Raising a lower bound a few operators at a time: 5 electrons in 4 orbitals of the radical CN[S], with one electron removed

The radical CH₄NS (SMILES CN[S]). Bond lengths in Å: N–S 1.63. We keep 5 electrons in 4 localized ROHF/cc-pVDZ orbitals of the doublet, and freeze the other 28. Filled in the mean field: 1 = σ(N–S), 2 = π(N–S). Half filled: 3 = π*(N–S). Empty: 4 = σ*(N–S).

Let a_p and b_p remove an up and a down electron from orbital p, and E_pq = a_p†a_q + b_p†b_q. Then H = Σ h_pq E_pq + ½ Σ (pq|rs) (E_pq E_rs − δ_qr E_ps) is defined by these rounded integrals, with h_pq = h_qp and (pq|rs) = (qp|rs) = (rs|pq). Any others are set to zero. That can drop small repulsion integrals. With that and the rounding, this H is only a model of the active space. Energies are in millihartree.
h11 = −3025, h22 = −2341, h33 = −1774, h44 = −1893, h14 = −277, h23 = −183
(11|11) = 730, (11|22) = 532, (11|33) = 401, (11|44) = 576, (22|22) = 522, (22|33) = 372, (22|44) = 452, (33|33) = 412, (33|44) = 404, (44|44) = 525
(12|12) = 59, (13|13) = 12, (14|14) = 137, (23|23) = 98, (24|24) = 23, (34|34) = 23
(11|14) = 106, (11|23) = 62, (22|14) = 99, (22|23) = 98, (33|14) = −14, (33|23) = −29, (44|14) = 51, (44|23) = 22
(12|13) = 9, (12|24) = 14, (12|34) = 27, (13|24) = 15, (13|34) = −3, (14|23) = 87

Here we take one electron away, and keep the same orbitals and geometry.

E₀ is the lowest energy of this finite-basis H for 4 electrons with total spin 1. ⟨H⟩ is linear in the moments γ_pq = ⟨E_pq⟩ and Γ(pq|rs) = ⟨E_pq E_rs⟩ − δ_qr γ_ps, the spin-free one- and two-electron reduced density matrices (RDMs). As H is real, we can take the state to be real, with γ_pq = γ_qp and Γ(pq|rs) = Γ(rs|pq) = Γ(qp|sr). Minimizing ⟨H⟩ over all values of the moments that meet a chosen set of necessary conditions is a semidefinite program, and gives a lower bound (the variational 2-RDM method, or bootstrap).

Our operators are the excitations E_pq, the triplet excitations M_pq = √6 b_p†a_q, the singlet pairs S_pq = b_q a_p + b_p a_q, the triplet pairs T_pq = √6 a_q a_p, the hole pairs S† and T†, and c_p = √2 a_p and c†. The square roots only clear fractions. Averaging a state over all directions of its spin leaves γ and Γ unchanged, so we always do so, for trial states too. Then γ and Γ determine the averages of our operators' products. Normal ordering gives
⟨E_pq†E_rs⟩ = δ_pr γ_qs + Γ(qp|rs)
⟨M_pq†M_rs⟩ = 3δ_pr γ_qs − Γ(qp|rs) − 2Γ(qs|rp)
⟨S_pq†S_rs⟩ = Γ(pr|qs) + Γ(ps|qr)

The N-representability conditions that we impose are:
- Sum rules, two for the number of electrons and one for the total spin: Σ γ_pp = 4, Σ_r Γ(pq|rr) = 3γ_pq and Σ Γ(pq|qp) = −4.
- Box bounds: 0 ≤ γ_pp ≤ 2, 0 ≤ Γ(pp|qq) ≤ 4, and any other γ is within ±1 and Γ within ±2.
- ⟨A†A⟩ ≥ 0 for each single operator A above.
- The square O†O has ⟨O†O⟩ ≥ 0 for every real combination O of the operators in a chosen basis, so that their moment matrix ⟨A†B⟩ is positive semidefinite. It has a block for each type of operator, and the constant 1 counts as type E. Complete blocks give the P (S, T), Q (S†, T†) and G (E, M) conditions.

This H is small enough to diagonalize, so we do that first. To make a trial state, we take the main kets of the exact lowest state, and optimize and round their amplitudes. This trial state, which we don't normalize, gives an upper bound. In its kets, pq creates the singlet pair a_p†b_q† + a_q†b_p†, pp creates a_p†b_p†, and a lone p creates a_p†.
ψ = 50|11 2 3⟩ + 4|14 2 3⟩ − 3|44 2 3⟩ + 2|22 1 4⟩ − |33 1 4⟩
Its energy is U ≈ −7389.536, and its correlation energy, counted from the determinant of its most occupied natural orbitals, is 9.4. The orbitals hold 1.98, 1.00, 1.00 and 0.02 electrons. By the gap we mean U minus the lower bound, and by a gain or loss a rise or fall of the lower bound. We also solve with complete blocks beforehand, and use that bound and E₀ to judge our progress and decide when to stop.

We start with these operators in the basis:
Complete blocks: S†, T†
The bound is then −7530.5.

At each step we look for single operators or small groups that would rule out the current minimizer, and shortlist them, mainly by cheap estimates that use ψ. We try each candidate by solving again, and keep the one that raises the bound most per operator. Those that we show or work through are picked afterwards: the winner, and a sample that favours large gains and violations. Choices are made before rounding, and ties or very near ties are broken arbitrarily. Gains, losses and computed bounds follow from the rounded gaps, so a very small gain or loss shows as zero. Moments, matrix entries, weights and other diagnostics are each rounded from unrounded values, so they can disagree in the last digits, or show as zero when small. Numbers are computed in floating point unless they are called proved. Proved bounds are rounded outwards, and the windows between them come from the printed numbers, as do percentages. By the minimizer we mean the optimal moments, taken near their analytic centre if they aren't unique.

The dual solution is a certificate: it writes ⟨H⟩ as the bound plus nonnegative terms, such as weighted squares. A term's slack is its value in ψ, so the slacks add up to the gap and show where the bound, or ψ, falls short. In a tight certificate, an operator's square can therefore have a large weight only if the operator nearly annihilates ψ. A certificate's split into squares isn't unique, so squares that we quote in different places can come from different splits. If a square averages to −v at the minimizer, forcing it up to zero should raise the bound by about kv²/2, where k is its stiffness. A new operator often gains more than that, since it allows other squares too. One extra solve gives the stiffness of every square: 1/k = gᵀ(∇²Φ)⁻¹g, where g is the gradient of that average with respect to the independent moments, and Φ = −μ Σ log det is the interior-point solver's barrier, summed over the blocks and scalar inequalities, at the central path's point with μ = gap/200.

Step 1. The gap is 141.0. We try 22 candidates, and show 10.
Terms with most slack, taking at most one from each block: the square of T13† − 0.71 T12† + 0.4 T34† − 0.17 T24† with weight 54 has 48; the square of S13† + 0.29 S24† − 0.14 S34† − 0.08 S12† with weight 165 has 19.
The off-diagonal moments that lower the minimizer's energy most, relative to ψ, are Γ(14|23) = −0.71 (0.00 in ψ; coefficient 174 in ⟨H⟩, counting every term with this moment), Γ(14|22) = −0.27 (0.15 in ψ; coefficient 198 in ⟨H⟩), Γ(14|32) = −0.34 (0.00 in ψ; coefficient 174 in ⟨H⟩) and Γ(11|23) = −0.44 (0.00 in ψ; coefficient 124 in ⟨H⟩).
add | lowest eigenvector of the enlarged matrix | eigenvalue −v | eigenvector's square in ψ | k | kv²/2 | gain
E12, E43 | E12 − 0.3 E43 | −0.069 | 0.13 | 610 | 1.5 | 1.9
E13, E42 | 0.9 E13 − 0.4 E42 | −0.10 | 0.15 | 470 | 2.4 | 2.6
E14, E23, E32 | 0.7 E14 + 0.5 E32 + 0.4 E23 | −0.57 | 0.018 | 530 | 86 | 54.7
E14, E32 | 0.8 E14 + 0.6 E32 | −0.41 | 0.021 | 280 | 24 | 13.3
E14, E33 | 0.9 E14 − 0.4 E33 | −0.058 | 0.10 | 690 | 1.2 | 1.5
E21, E24 | E24 − 0.3 E21 | −0.077 | 0.062 | 360 | 1.1 | 2.0
E23, E41 | 0.9 E23 + 0.3 E41 | −0.14 | 0.24 | 380 | 3.7 | 4.8
E34, E43 | 0.8 E34 + 0.6 E43 | −0.59 | 0.34 | 94 | 16 | 10.8
M34, M43 | 0.8 M34 − 0.6 M43 | −1.6 | 1.0 | 15 | 19 | 9.1
S33, S44 | 0.7 S33 + 0.7 S44 | −1.7 | 0.01 | 30 | 43 | 11.3
We keep E14, E23 and E32. Since E14 puts an electron into the nearly full σ(N–S), it nearly annihilates ψ, and its square averages to only 0.032 there. The new certificate has E14 in the square of E14 + 0.54 E32 + 0.54 E23, with weight 101, and its cross terms with E14 supply 110 of the coefficient 174 of Γ(14|23) in ⟨H⟩.

Step 2. The gap is 86.3. We try 22 candidates, and show 9.
Slack in each block or other part of the certificate, leaving out any that rounds to zero: single operators 3, E 3, S† 36, T† 44.
(a) The minimizer has Γ(14|33) = 0.52 (0.15 in ψ; coefficient −28 in ⟨H⟩) and Γ(14|23) = −0.21 (0.00 in ψ; coefficient 174 in ⟨H⟩). For A = E14, B = E33 and C = E32,
⟨A†A⟩ = γ44 + Γ(14|41) = 0.11
⟨A†B⟩ = Γ(14|33) = 0.52, ⟨B†B⟩ = γ33 + Γ(33|33) = 0.79
⟨A†C⟩ = Γ(14|23) = −0.21, ⟨B†C⟩ = γ23 + Γ(23|33) = 0.29, ⟨C†C⟩ = γ22 + Γ(23|32) = 0.44
So O = A − 0.6B + 0.5C has ⟨O†O⟩ = −0.50, against 0.22 in ψ.
Adding E33 would give the enlarged matrix the lowest eigenvalue −0.34, whose eigenvector's square has stiffness 240, which suggests a gain of 14. It gains 25.5.
(b) The minimizer has Γ(24|43) = −0.47 (0.00 in ψ; coefficient 0 in ⟨H⟩), Γ(22|44) = 0.22, Γ(23|44) = −0.10, Γ(24|42) = −0.17, Γ(33|44) = 0.17 and Γ(34|43) = −0.17. For O = S24 + S34,
⟨O†O⟩ = [Γ(22|44) + Γ(24|42)] + [Γ(33|44) + Γ(34|43)] + 2[Γ(23|44) + Γ(24|43)] = 0.05 + 0.00 − 1.14 = −1.09, against 0.01 in ψ.
Adding S24 and S34 would give eigenvalue −0.55 and stiffness 9.1, so we expect 1.4. They gain 0.6. The new minimizer satisfies this square mainly by moving Γ(24|43) from −0.47 to 0.06.
Gains from other candidates: E12 and E34 → 1.8; E34 and E43 → 10.5; E41 → 7.2; M34 and M43 → 8.0; S14 and S44 → 1.1; S23 and S44 → 2.1; S33 and S44 → 11.0.
We keep E33, which counts the electrons in π*(N–S). To see why E14 and E33 go together, note that E14|14 2 3⟩ = 2 E33|11 2 3⟩. These kets have amplitudes 4 and 50 in ψ, so they cancel in E14 − 0.16 E33. Its square averages to 0.011 in ψ, against 0.032 for E14 alone. The new certificate has E33 in the square of E14 − 0.27 E33 + 0.21 E32 − 0.013 E23, with weight 205, and its cross terms with E33 supply −22 of the coefficient −58 of Γ(23|33) in ⟨H⟩.

Step 3. The gap is 60.8. We try 22 candidates, and show 9.
Terms with most slack: the square of S11† − 0.35 S14† + 0.34 S44† + 0.25 S33† + … with weight 75 has 28; the square of T12† + 0.29 T13† − 0.28 T24† + … with weight 61 has 9.
The minimizer has Γ(34|34) = −0.62 (0.00 in ψ; coefficient 23 in ⟨H⟩), Γ(33|33) = 0 and Γ(44|44) = 0. For O = S33 + S44,
⟨O†O⟩ = 2Γ(33|33) + 2Γ(44|44) + 4Γ(34|34) = 0.00 + 0.00 − 2.48 = −2.48, against 0.02 in ψ.
Adding S33 and S44 would give eigenvalue −1.2 and stiffness 35, so we expect 25. They gain 9.0.
Other candidates:
add | eigenvector | −v | in ψ | k | kv²/2 | gain
1 | 0.7 E14 − 0.6 E33 + 0.2 E23 + 0.4 + … | −0.12 | 0.005 | 1100 | 7.9 | 7.1
E22 | 0.7 E14 + 0.5 E22 − 0.4 E33 + 0.3 E23 + … | −0.35 | 0.024 | 340 | 21 | 19.8
E41 | 0.9 E14 − 0.3 E33 + 0.2 E41 + 0.1 E23 + … | −0.12 | 0.075 | 2200 | 16 | 20.2
M24, M34 | 0.7 M34 + 0.7 M24 | −0.66 | 0.037 | 15 | 3.3 | 1.2
M24, M34, M43 | 0.8 M34 + 0.5 M24 − 0.4 M43 | −1.5 | 0.57 | 18 | 20 | 8.4
S14, S44 | 0.7 S44 − 0.7 S14 | −0.37 | 0.038 | 240 | 16 | 9.0
S22, S23 | 0.8 S23 + 0.5 S22 | −0.21 | 0.002 | 270 | 6.0 | 7.5
S24, S34 | 0.7 S24 − 0.7 S34 | −0.72 | 0.016 | 18 | 4.7 | 1.6
We keep E41, which moves an electron from σ(N–S) to σ*(N–S). The new certificate has E41 in the square of E14 + 0.25 E32 − 0.19 E33 + 0.14 E41 + …, with weight 286, and its cross terms with E41 supply 81 of the coefficient 137 of Γ(14|14) in ⟨H⟩.

Step 4. The gap is 40.6. We try 22 candidates, and show 8.
The minimizer has Γ(34|34) = −0.65 (0.00 in ψ; coefficient 23 in ⟨H⟩). For A = M34, B = M43 and C = M42,
⟨A†A⟩ = 3γ44 − 2Γ(33|44) − Γ(34|43) = 0.23
⟨A†B⟩ = −3Γ(34|34) = 1.96, ⟨B†B⟩ = 3γ33 − 2Γ(33|44) − Γ(34|43) = 2.52
⟨A†C⟩ = −3Γ(24|34) = 0.59, ⟨B†C⟩ = 3γ23 − 2Γ(23|44) − Γ(24|43) = −1.34, ⟨C†C⟩ = 3γ22 − 2Γ(22|44) − Γ(24|42) = 3.12
So O = A − 0.6B − 0.3C has ⟨O†O⟩ = −1.8, against 1.4 in ψ.
Adding M34, M42 and M43 would give eigenvalue −1.2 and stiffness 18, so we expect 13. They gain 7.4.
Other candidates:
add | eigenvector | −v | in ψ | k | kv²/2 | gain
E11 | 0.7 E14 − 0.6 E33 + 0.3 E23 + 0.3 E11 + … | −0.15 | 0.025 | 320 | 3.6 | 4.5
E24, E34 | 0.7 E24 − 0.7 E34 | −0.63 | 0.016 | 28 | 5.6 | 1.3
E44 | 0.7 E44 − 0.6 E14 − 0.3 E23 − 0.3 E32 + … | −0.25 | 0.031 | 530 | 17 | 15.4
M24, M34, M43 | 0.7 M34 + 0.5 M24 − 0.4 M43 | −1.5 | 0.59 | 23 | 26 | 7.8
M34, M43 | 0.9 M34 − 0.5 M43 | −0.90 | 0.76 | 28 | 11 | 6.8
S14, S44 | 0.7 S44 − 0.7 S14 | −0.41 | 0.038 | 280 | 24 | 12.6
S33, S44 | 0.7 S33 + 0.7 S44 | −1.3 | 0.01 | 43 | 36 | 9.7
We keep E44, which counts the electrons in σ*(N–S).

Step 5. The gap is 25.17. We try 22 candidates, and show 9.
Terms with most slack: the square of S13† − 0.22 S12† + 0.15 S24† − 0.08 S34† with weight 143 has 6; the square of T13† + 0.19 T12† + 0.14 T34† + … with weight 30 has 5; the square of E14 − 0.23 E33 + 0.19 E32 + 0.13 E23 + … with weight 343 has 3.3.
The minimizer has Γ(24|43) = −1.00 (0.00 in ψ; coefficient 0 in ⟨H⟩), γ22 = 1.04, γ33 = 0.95, γ44 = 0.07, Γ(22|33) = 0.94, Γ(23|23) = −0.01, Γ(23|32) = −0.94, Γ(23|44) = 0.02 and Γ(44|44) = 0. For O = M44 − 0.5 M23 − 0.5 M32,
⟨O†O⟩ = [3γ44 − 3Γ(44|44)] + 0.25[3γ33 − 2Γ(22|33) − Γ(23|32)] + 0.25[3γ22 − 2Γ(22|33) − Γ(23|32)] + 2[Γ(23|44) + 2Γ(24|43)] − 1.5Γ(23|23) = 0.21 + 0.48 + 0.55 − 3.96 + 0.02 = −2.70, against 1.0 in ψ.
Adding M23, M32 and M44 would give eigenvalue −1.8 and stiffness 0.25, so we expect 0.41. They gain 0.43. The new minimizer satisfies this square mainly by moving Γ(24|43) from −1.00 to −0.24.
Other candidates:
add | eigenvector | −v | in ψ | k | kv²/2 | gain
1 | 0.7 E14 − 0.5 E33 + 0.1 E41 + 0.5 + … | −0.18 | 0.016 | 580 | 9.4 | 6.43
E11 | 0.7 E14 − 0.6 E33 + 0.3 E11 + 0.1 E41 + … | −0.22 | 0.023 | 280 | 6.8 | 6.28
E22 | 0.7 E14 + 0.5 E22 − 0.5 E33 + 0.2 E41 + … | −0.37 | 0.053 | 130 | 8.9 | 6.56
M23, M44 | 0.8 M44 − 0.5 M23 | −1.1 | 0.62 | 0.54 | 0.33 | 0.37
M34, M43 | 0.9 M34 − 0.4 M43 | −0.41 | 0.46 | 24 | 2.0 | 2.02
S11, S44 | S44 + 0.1 S11 | −0.042 | 0.0075 | 1400 | 1.2 | 0.91
S23, S44 | 0.7 S23 + 0.7 S44 | −0.19 | 0.007 | 75 | 1.4 | 0.82
T24, T34 | 0.7 T34 − 0.7 T24 | −0.89 | 0.028 | 1.8 | 0.71 | 0.51
We keep E22, which counts the electrons in π(N–S).

Step 6. The gap is 18.61. We try 22 candidates, and show 7.
Slack by part: box bounds 0.2, single operators 3.2, E 2.0, S† 11.8, T† 1.4.
Terms with most slack: the square of S13† − 0.28 S12† + 0.19 S24† − 0.07 S34† with weight 112 has 5.8; the square of E14 − 0.23 E33 + 0.19 E32 + 0.18 E23 + … with weight 338 has 1.9.
Off the diagonal, the energy is lowered most by γ14 = 0.176 (0.148 in ψ; coefficient −554 in ⟨H⟩), Γ(14|14) = −0.19 (−0.12 in ψ; coefficient 137 in ⟨H⟩), Γ(34|34) = −0.32 (0.00 in ψ; coefficient 23 in ⟨H⟩) and Γ(12|34) = −0.14 (−0.04 in ψ; coefficient 54 in ⟨H⟩).
The minimizer has Γ(24|43) = 0.96 (0.00 in ψ; coefficient 0 in ⟨H⟩), γ22 = 1.02, γ44 = 0.05, Γ(22|33) = 0.97, Γ(23|32) = −0.97, Γ(23|44) = 0.00 and Γ(44|44) = 0. For O = M44 + 0.6 M32,
⟨O†O⟩ = [3γ44 − 3Γ(44|44)] + 0.36[3γ22 − 2Γ(22|33) − Γ(23|32)] − 1.2[Γ(23|44) + 2Γ(24|43)] = 0.15 + 0.75 − 2.30 = −1.40, against 0.78 in ψ.
Adding M32 and M44 would give eigenvalue −1.0 and stiffness 3.4, so we expect 1.7. They gain 0.86.
Other candidates:
add | eigenvector | −v | in ψ | k | kv²/2 | gain
M23, M44 | 0.8 M44 + 0.5 M23 | −1.1 | 0.61 | 3.4 | 2.1 | 0.88
M24, M34 | 0.7 M24 + 0.7 M34 | −0.87 | 0.037 | 11 | 4.2 | 1.18
M34, M43 | M34 − 0.3 M43 | −0.21 | 0.30 | 29 | 0.64 | 0.90
S24, S34 | 0.7 S24 − 0.7 S34 | −1.0 | 0.02 | 11 | 5.5 | 1.30
S33, S44 | 0.7 S33 + 0.7 S44 | −0.64 | 0.008 | 18 | 3.7 | 3.03
T24, T34 | 0.7 T24 + 0.7 T34 | −0.87 | 0.037 | 11 | 4.2 | 1.12
We keep S33 and S44. Since S44 takes an electron from the nearly empty σ*(N–S), it nearly annihilates ψ, and its square averages to only 0.014 there. The new certificate has S44 in the square of S44 + 0.78 S33, with weight 7.0, and its cross terms with S44 supply 22 of the coefficient 23 of Γ(34|34) in ⟨H⟩.

Step 7. The gap is 15.58. We try 22 candidates, and show 11.
(a) The minimizer has Γ(24|24) = −0.12 (0.00 in ψ; coefficient 23 in ⟨H⟩), Γ(22|22) = 0.01 and Γ(44|44) = 0. For O = S22 + S44,
⟨O†O⟩ = 2Γ(22|22) + 2Γ(44|44) + 4Γ(24|24) = 0.02 + 0.00 − 0.48 = −0.46, against 0.020 in ψ.
Adding S22 would give eigenvalue −0.23 and stiffness 41, so we expect 1.1. It gains 1.04.
(b) The minimizer has Γ(14|14) = −0.18 (−0.12 in ψ; coefficient 137 in ⟨H⟩), Γ(44|44) = 0 (0.007 in ψ) and Γ(11|11) = 1.95. For O = S44 + 0.1 S11,
⟨O†O⟩ = 2Γ(44|44) + 0.02Γ(11|11) + 0.4Γ(14|14) = 0.000 + 0.039 − 0.072 = −0.033, against 0.0063 in ψ.
Adding S11 would give eigenvalue −0.032 and stiffness 2100, so we expect 1.1. It gains 0.90.
(c) The minimizer has Γ(24|43) = 0.97 (0.00 in ψ; coefficient 0 in ⟨H⟩), γ22 = 1.00, γ33 = 1.00, γ44 = 0.03, Γ(22|33) = 1.00, Γ(23|23) = 0.00, Γ(23|32) = −1.00 and Γ(23|44) = 0.00. For O = M44 + 0.5 M23 + 0.5 M32,
⟨O†O⟩ = [3γ44 − 3Γ(44|44)] + 0.25[3γ33 − 2Γ(22|33) − Γ(23|32)] + 0.25[3γ22 − 2Γ(22|33) − Γ(23|32)] − 2[Γ(23|44) + 2Γ(24|43)] − 1.5Γ(23|23) = 0.09 + 0.50 + 0.50 − 3.88 + 0.00 = −2.79, against 1.1 in ψ.
Adding M23, M32 and M44 would give eigenvalue −1.9 and stiffness 1.4, so we expect 2.5. They gain 1.26.
Gains from other candidates: E21 and E34 → 1.91; E24 and E34 → 1.71; M14 and M23 → 0.80; M14 and M41 → 0.72; M23 and M44 → 1.08; M24 and M34 → 1.59; S24 and S34 → 1.73; T24 and T34 → 1.49.
We keep S22, which takes a singlet pair from π(N–S). The new certificate has S22 in the square of S33 + 0.53 S44 + 0.23 S22, with weight 34, and its cross terms with S22 supply 17 of the coefficient 23 of Γ(24|24) in ⟨H⟩.

Step 8. The gap is 14.54. We try 22 candidates, and show 9.
The minimizer has Γ(12|43) = −0.049 (0.00 in ψ; coefficient 54 in ⟨H⟩), Γ(34|43) = −0.031 (−0.010 in ψ; coefficient 23 in ⟨H⟩), γ22 = 1.00, γ44 = 0.031 and Γ(12|21) = −0.97. For O = E34 + 0.7 E12,
⟨O†O⟩ = [γ44 + Γ(34|43)] + 0.49[γ22 + Γ(12|21)] + 1.4Γ(12|43) = 0.000 + 0.015 − 0.069 = −0.054, against 0.017 in ψ.
Adding E12 and E34 would give eigenvalue −0.037 and stiffness 560, so we expect 0.38. They gain 0.59, though neither helps alone.
Other candidates:
add | eigenvector | −v | in ψ | k | kv²/2 | gain
E21, E34 | E34 + 0.2 E21 | −0.028 | 0.024 | 3200 | 1.3 | 1.91
M14, M23 | M14 − 0.2 M23 | −0.033 | 0.052 | 730 | 0.40 | 0.66
M14, M41 | M14 − 0.09 M41 | −0.028 | 0.010 | 1100 | 0.43 | 0.72
M23, M44 | 0.8 M44 + 0.5 M23 | −1.1 | 0.60 | 3.6 | 2.2 | 1.10
M24, M34 | 0.7 M24 + 0.7 M34 | −0.92 | 0.037 | 12 | 5.1 | 1.69
S14 | 0.9 S44 + 0.4 S14 + 0.09 S22 − 0.08 S33 | −0.0085 | 0.0028 | 2400 | 0.09 | 0.17
S24, S34 | 0.7 S34 − 0.7 S24 | −1.0 | 0.02 | 12 | 6.0 | 1.85
T24, T34 | 0.7 T34 + 0.7 T24 | −0.91 | 0.037 | 11 | 4.6 | 1.59
We keep E21 and E34. The new certificate has E21 in the square of E34 + 0.09 E21, with weight 127, and its cross terms with E21 supply 22 of the coefficient 54 of Γ(12|34) in ⟨H⟩.

Step 9. The gap is 12.63. We try 22 candidates.
Terms with most slack: the square of S13† − 0.5 S12† + 0.15 S24† − 0.14 S34† with weight 67 has 4.3; the square of E14 − 0.23 E33 + 0.2 E23 + 0.19 E32 + … with weight 367 has 1.7; the square of E24 with weight 126 has 1.3.
As a check, we then solve for each operator not yet in block E, with these gains: the constant → 0.38; E11 → 0.38; E12 → 0.62; E13 → 0.02; E24 → 2.29; E31 → 0.67; E42 → 0.13; E43 → 0.00.
And for each not yet in block S: S11 → 0.68; S12 → 0.00; S13 → 0.00; S14 → 0.23; S23 → 0.31; S24 → 0.00; S34 → 0.00.
The best of these is also the best of our candidates. We keep E24, which moves an electron from σ*(N–S) to π(N–S). Note that E24|14 2 3⟩ = E21|11 2 3⟩. These kets have amplitudes 4 and 50 in ψ, so they cancel in E24 − 0.08 E21. Its square averages to 0.0047 in ψ, against 0.010 for E24 alone. The new certificate has E24 in the square of E24 − 0.05 E21 + …, with weight 130.

Step 10. The gap is 10.34. We try 20 candidates, and show 11.
(a) The minimizer has Γ(24|34) = 0.038 (0.00 in ψ; coefficient 0 in ⟨H⟩), Γ(22|33) = 1.00, Γ(23|32) = −1.00 and Γ(44|44) = 0.00. For O = S23 − S44,
⟨O†O⟩ = [Γ(22|33) + Γ(23|32)] + 2Γ(44|44) − 4Γ(24|34) = 0.000 + 0.000 − 0.152 = −0.152, against 0.014 in ψ.
Adding S23 would give eigenvalue −0.075 and stiffness 60, so we expect 0.17. It gains 0.27.
(b) The minimizer has Γ(12|43) = −0.050 (0.00 in ψ; coefficient 54 in ⟨H⟩), γ22 = 1.00, γ44 = 0.029, Γ(12|21) = −0.97 and Γ(34|43) = −0.020. For O = E34 + 0.8 E12,
⟨O†O⟩ = [γ44 + Γ(34|43)] + 0.64[γ22 + Γ(12|21)] + 1.6Γ(12|43) = 0.009 + 0.019 − 0.080 = −0.052, against 0.019 in ψ.
Adding E12 would give eigenvalue −0.037 and stiffness 570, so we expect 0.39. It gains 0.61.
(c) The minimizer has Γ(13|34) = 0.031 (−0.07 in ψ; coefficient −6 in ⟨H⟩), γ11 = 1.97, γ14 = 0.159 and Γ(13|31) = −0.99. For O = E34 − 0.2 E31,
⟨O†O⟩ = [γ44 + Γ(34|43)] + 0.04[γ11 + Γ(13|31)] − 0.4[γ14 + Γ(13|34)] = 0.009 + 0.039 − 0.076 = −0.028, against 0.021 in ψ.
Adding E31 would give eigenvalue −0.043 and stiffness 1500, so we expect 1.4. It gains 2.74.
Gains from other candidates: E11 → 0.26; E12 and E31 → 3.37; E13 → 0.45; E43 → 0.11; M11 and M14 → 0.48; M14, M23 and M41 → 1.52; S11 → 0.62; S14 → 0.21.
We keep E31, which moves an electron from σ(N–S) to π*(N–S). Note that E34|14 2 3⟩ = E31|11 2 3⟩. These kets have amplitudes 4 and 50 in ψ, so they cancel in E34 − 0.08 E31. Its square averages to 0.0059 in ψ, against 0.011 for E34 alone. The new certificate has E31 in the square of E34 − 0.56 E24 + 0.12 E21 − 0.11 E31, with weight 103, and its cross terms with E31 supply 12 of the coefficient 30 of Γ(13|24) in ⟨H⟩.

Step 11. The gap is 7.60. We try 15 candidates, and show 8.
Terms with most slack: the square of S12† + 0.83 S13† + 0.18 S24† + 0.1 S34† with weight 99 has 1.3; the square of E14 − 0.23 E33 + 0.22 E32 + 0.19 E23 + … with weight 359 has 1.2.
add | eigenvector | −v | in ψ | k | kv²/2 | gain
1 | 0.5 E14 − 0.5 E23 + 0.4 E22 − 0.6 + … | −0.0026 | 0.0011 | 22000 | 0.07 | 0.21
E11 | 0.5 E14 − 0.5 E23 − 0.4 E44 − 0.3 E11 + … | −0.0060 | 0.0011 | 4100 | 0.07 | 0.21
E12 | 0.8 E34 + 0.6 E12 + 0.07 E21 − 0.06 E31 + … | −0.040 | 0.0087 | 580 | 0.46 | 0.63
M13, M24 | 0.7 M24 − 0.7 M13 | −0.018 | 0.031 | 440 | 0.07 | 0.07
M14, M23, M41 | M14 − 0.09 M41 − 0.09 M23 | −0.040 | 0.013 | 1500 | 1.2 | 1.31
S11 | S44 + 0.1 S11 + 0.03 S22 + … | −0.036 | 0.0050 | 1100 | 0.71 | 0.64
S14 | 0.8 S44 + 0.4 S14 + 0.3 S33 + 0.08 S22 | −0.010 | 0.0010 | 1900 | 0.10 | 0.22
S23 | 0.7 S23 − 0.7 S44 − 0.08 S33 − 0.06 S22 | −0.073 | 0.0069 | 56 | 0.15 | 0.24
We keep S11, which takes a singlet pair from σ(N–S). Note that S44|44 2 3⟩ = S11|11 2 3⟩. These kets have amplitudes −3 and 50 in ψ, so they cancel in S44 + 0.06 S11. Its square averages to 0 in ψ, against 0.014 for S44 alone. The new certificate has S11 in the square of S44 + 0.27 S33 + 0.22 S22 + 0.09 S11, with weight 19, and its cross terms with S11 supply 1.9 of the coefficient 12 of Γ(13|13) in ⟨H⟩.

Step 12. The gap is 6.96. We try 17 candidates, and show 7.
add | eigenvector | −v | in ψ | k | kv²/2 | gain
E12 | 0.8 E34 + 0.6 E12 + 0.07 E21 − 0.06 E31 + … | −0.039 | 0.0087 | 580 | 0.44 | 0.58
E13 | 0.7 E24 − 0.7 E13 − 0.05 E34 + 0.04 E31 + … | −0.038 | 0.0077 | 540 | 0.39 | 0.46
M14, M23, M41 | M14 − 0.09 M23 − 0.09 M41 | −0.020 | 0.012 | 3300 | 0.66 | 0.79
M14, M41, M44 | 0.7 M14 + 0.7 M44 − 0.1 M41 | −0.010 | 0.0072 | 1200 | 0.06 | 0.09
S14 | 0.7 S14 − 0.5 S44 + 0.5 S33 − 0.1 S11 + … | −0.0081 | 0.0014 | 1500 | 0.05 | 0.09
S23 | 0.7 S23 − 0.7 S44 − 0.1 S33 − 0.09 S22 + … | −0.077 | 0.0015 | 58 | 0.17 | 0.37
T14, T23 | T14 + 0.04 T23 | −0.0025 | 0.0079 | 1700 | 0.01 | 0.00
We keep E12, which moves an electron from π(N–S) to σ(N–S). The new certificate has E12 in the square of E34 + 0.1 E21 + 0.09 E12 − 0.08 E31 + …, with weight 134, and its cross terms with E12 supply 24 of the coefficient 54 of Γ(12|43) in ⟨H⟩.

Step 13. The gap is 6.38. We try 15 candidates, and show 8.
Slack by part: E 3.0, S 0.1, S† 2.6, T† 0.7.
add | eigenvector | −v | in ψ | k | kv²/2 | gain
1 | 0.6 E23 − 0.4 E33 − 0.3 E14 + 0.6 + … | −0.0032 | 0.00049 | 34000 | 0.17 | 0.30
E11 | 0.5 E23 − 0.5 E33 + 0.4 E11 + 0.4 E32 + … | −0.0087 | 0.0010 | 3900 | 0.15 | 0.30
E13 | 0.8 E13 − 0.6 E12 + 0.2 E24 − 0.1 E34 + … | −0.011 | 0.0061 | 12000 | 0.73 | 0.36
M11, M41 | M11 + 0.08 M41 | −0.0021 | 0.0059 | 14000 | 0.03 | 0.09
M11, M44 | 0.7 M44 + 0.7 M11 | −0.0013 | 0.0079 | 2900 | <0.01 | 0.00
M14, M23, M41 | M14 − 0.09 M23 − 0.09 M41 | −0.018 | 0.012 | 4700 | 0.76 | 1.06
M14, M41, M44 | 0.7 M44 + 0.7 M14 − 0.1 M41 | −0.0090 | 0.0069 | 1400 | 0.06 | 0.09
S23 | 0.7 S23 − 0.7 S44 − 0.1 S33 − 0.1 S22 + … | −0.062 | 0.0015 | 58 | 0.11 | 0.32
We keep E13, which moves an electron from π*(N–S) to σ(N–S).

Step 14. The gap is 6.02. We try 14 candidates, and show 6.
add | eigenvector | −v | in ψ | k | kv²/2 | gain
1 | 0.7 E14 + 0.3 E33 + 0.2 E22 − 0.6 + … | −0.0020 | 0.0011 | 75000 | 0.15 | 0.26
E42 | 0.7 E13 − 0.7 E12 + 0.1 E34 − 0.04 E42 + … | −0.00089 | 0.0050 | 24000 | 0.01 | 0.02
M11, M44 | 0.7 M11 + 0.7 M44 | −0.0019 | 0.0079 | 3400 | 0.01 | 0.02
M14, M23, M41 | M14 − 0.1 M23 − 0.09 M41 | −0.021 | 0.012 | 4700 | 1.0 | 1.32
S14 | 0.7 S14 − 0.7 S44 + 0.1 S33 − 0.1 S11 + … | −0.010 | 0.0012 | 3700 | 0.19 | 0.29
S23 | 0.7 S44 − 0.7 S23 + 0.07 S33 + 0.06 S11 + … | −0.018 | 0.0014 | 77 | 0.01 | 0.04
We keep M14, M23 and M41. Note that M14|44 2 3⟩ = −M41|11 2 3⟩. These kets have amplitudes −3 and 50 in ψ, so they cancel in M14 − 0.06 M41. Its square averages to 0.0039 in ψ, against 0.025 for M14 alone. The new certificate has M41 in the square of M14 − 0.08 M41 − 0.06 M23, with weight 99, and its cross terms with M41 supply 48 of the coefficient 137 of Γ(14|14) in ⟨H⟩.

With 20 operators added, the bound is −7394.24 and the gap is 4.70. We stop here to keep the program small.

To judge what completing one block would gain, we can add up kv²/2 over the negative eigenvectors that it would have at the last minimizer:
block | lowest eigenvalue | Σ kv²/2 | gain
E | −0.0081 | 0.38 | 0.63
M | −0.031 | 0.39 | 0.77
S | −0.027 | 0.10 | 0.67
T | −0.0000034 | <0.01 | 0.00
Completing every block, which gives all of P, Q and G, would leave a gap of 3.10. Adding the T1 and T2 conditions as well, ⟨O†O + OO†⟩ ≥ 0 for every cubic O, would leave 0.378.

To see which of the first 13 choices still matter, we take each out of the final basis in turn:
operators | gain when added | loss if removed now
E14, E23, E32 | 54.7 | 109.4
E33 | 25.5 | 41.9
E41 | 20.2 | 5.42
E44 | 15.4 | 3.02
E22 | 6.56 | 7.32
S33, S44 | 3.03 | 2.34
S22 | 1.04 | 0.62
E21, E34 | 1.91 | 3.78
E24 | 2.29 | 4.51
E31 | 2.74 | 3.04
S11 | 0.64 | 0.09
E12 | 0.58 | 0.70
E13 | 0.36 | 0.62

The sum-of-squares certificate for the conditions that we chose, rounded to rational numbers and verified in exact arithmetic, proves E₀ ≥ −7394.24. These are some of its main squares:
weight | operator | slack
256 | E14 + 0.28 E32 + 0.26 E23 − 0.26 E33 + … | 0.61
157 | S14† + 0.17 S11† + 0.09 S44† + 0.08 S22† + … | 0.002
131 | S12† + 0.23 S13† + 0.13 S24† + 0.08 S34† | 1.07
108 | E34 − 0.25 E13 + 0.24 E12 − 0.08 E31 + … | 0.60
99 | M14 − 0.08 M41 − 0.06 M23 | 0.44
81 | S11† + 0.12 S22† + 0.08 S44† + … | 0.16

With the trial state, we have proved −7394.24 ≤ E₀ ≤ −7389.53, a window of 4.71, or 50% of ψ's correlation energy. Our earlier diagonalization gave E₀ ≈ −7389.86, so the lower bound is off by 4.38 and the upper by 0.33.